Density-matrix conditions for a pentagonal bipyramid in the extended Hubbard model

The seven sites have one orbital each, and the 15 bonds are 1–2–3–4–5–6, 1–5, 1–6, 1–7, 2–6, 2–7, 3–6, 3–7, 4–6, 4–7 and 5–7. The Hamiltonian is H = −t Σ hᵢⱼ + U Σ nᵢ↑nᵢ↓ + V Σ (nᵢ − 1)(nⱼ − 1), where hᵢⱼ = Σσ (c†ᵢσ cⱼσ + h.c.) hops along a bond. Here t = −1, U = 3 and V = 1.5 on the bonds, so energies are in units of |t|.

We bound E₀, the lowest energy of this finite lattice model with seven electrons and any spin, by minimizing ⟨H⟩ under conditions that every two-electron density matrix obeys. The dual solutions are verified in interval arithmetic.

Bounds are rounded outwards (lower ones down, upper ones up, after a tiny safety margin that can shift even round values). Gaps, gains and their percentages come from the printed numbers.

The one-electron levels are −2.317, −1.618 (twice), 0, 0.618 (twice) and 4.317, so seven free electrons leave an open shell, with one in the orbital at 0. The best determinant found gives E₀ ≤ −8.007 and a Lanczos vector of spin 1/2 over 1225 determinants gives E₀ ≤ −8.503, a correlation energy of 0.496.

Averaged over spin rotations and the 20 permutations of the sites that preserve H, the one- and two-electron density matrices have 73 distinct entries, which fix ⟨H⟩ and are tied by ⟨Σnᵢ⟩ = 7 and ⟨c†c(Σnᵢ − 7)⟩ = 0. Condition D asks for ⟨A†A⟩ ≥ 0 for every combination A of products cc, which gives blocks of 28 singlet and 21 triplet pairs. Alone, it lets all 21 electron pairs take the ground state of two electrons with the one-body terms divided by 6, after the products of charges are expanded. That energy is at least −2.6500 for a singlet and −2.6258 for a triplet, so E₀ ≥ 22.5 + 21×(−2.6500) = −33.1500. This puts 4.07 electrons in one orbital.

Q does the same for c†c†, and G for c†c less a constant, with 49 charge and 49 spin operators. T1 and T2 ask for ⟨A†A + AA†⟩ ≥ 0 with A made of ccc or of c†cc, in which three-electron terms cancel; T2 has 343 spin-½ and 147 spin-3/2 operators. Symmetry splits the blocks further.

conditions | largest block | seconds | E₀ ≥ | gap/correlation energy
DQ | 14 | 0.03 | −22.501 | 2822%
DG | 21 | 0.06 | −8.808 | 61%
DQG | 21 | 0.1 | −8.756 | 51%
DQG + T1 | 40 | 0.1 | −8.628 | 25%
DQG + T2 terms within a bond | 37 | 0.1 | −8.756 | 51%
DQG + T2 terms on any two sites | 55 | 0.1 | −8.744 | 49%
DQG + T1 + T2 | 124 | 1.0 | −8.577 | 15%
DQG at Sᶻ = ½, without the spin average | 41 | 0.2 | −8.605 | 21%

The optima found violate the missing conditions by these lowest eigenvalues, for A with a unit vector of coefficients over distinct products of spin orbitals.

optimum | Q (singlet, triplet) | G (charge, spin) | T1 (spin ½, 3/2) | T2 (spin ½, 3/2)
D | −2.5, −2.5 | −8.5, −10 | −2.5, −2.5 | −10, −10
DQ | imposed | −2.5, −1.4 | −0.50, −0.50 | −2.5, −1.6
DG | −0.16, −0.030 | imposed | −0.16, −0.058 | −0.17, −0.090
DQG | imposed | imposed | −0.041, −0.041 | −0.030, −0.023
DQG + T1 | imposed | imposed | imposed | −0.013, −0.0067

A most violated T2 operator at the DQG optimum has 0%, 49% and 51% of its weight on one, two and three sites. Of the 0.179 that T1 and T2 gain together, T1 alone brings 72% and T2 within bonds 0%. Taking one block out of DQG lowers its unrounded bound by 5.902 for G's charge block, 0.243 for G's spin block, 0.034 for D's triplets, 0.027 for Q's singlets, 0.011 for D's singlets and 0.009 for Q's triplets. Some of the uncertified optimal moments compare with the symmetry-averaged trial state's as follows.

moment | DQ | DQG | all five | trial state
⟨n₁⟩ | 1.000 | 0.955 | 0.940 | 0.932
⟨n₆⟩ | 1.000 | 1.112 | 1.149 | 1.171
⟨n₁↑n₁↓⟩ | 0.000 | 0.167 | 0.171 | 0.180
⟨n₆↑n₆↓⟩ | 0.000 | 0.280 | 0.249 | 0.253
⟨h₁₂⟩ | 0.000 | −0.946 | −0.968 | −0.989
⟨h₁₆⟩ | 0.000 | −0.565 | −0.572 | −0.577
⟨S₁·S₂⟩ | 0.000 | −0.137 | −0.126 | −0.119
⟨S₁·S₆⟩ | 0.000 | −0.034 | −0.039 | −0.039
natural occupation 3 | 1.000 | 1.919 | 1.931 | 1.947
natural occupation 4 | 1.000 | 0.918 | 0.973 | 1.000
natural occupation 5 | 1.000 | 0.144 | 0.097 | 0.064

As the electron number N varies, the first three rungs give these lower bounds.

N | best determinant | trial spin | E₀ ≤ | DQ | DG | DQG | last gap/correlation energy
3 | −0.410 | 1/2 | −0.456 | −1.748 | −0.599 | −0.488 | 70%
4 | −4.5732 | 0 | −4.5853 | −8.348 | −4.5928 | −4.5926 | 60%
5 | −6.590 | 1/2 | −7.163 | −14.201 | −7.497 | −7.411 | 43%
6 | −8.463 | 0 | −9.124 | −19.097 | −9.273 | −9.260 | 21%
7 | −8.007 | 1/2 | −8.503 | −22.501 | −8.808 | −8.756 | 51%
8 | −6.054 | 0 | −6.488 | −15.490 | −6.679 | −6.573 | 20%
9 | −2.241 | 1/2 | −2.430 | −7.971 | −2.800 | −2.641 | 112%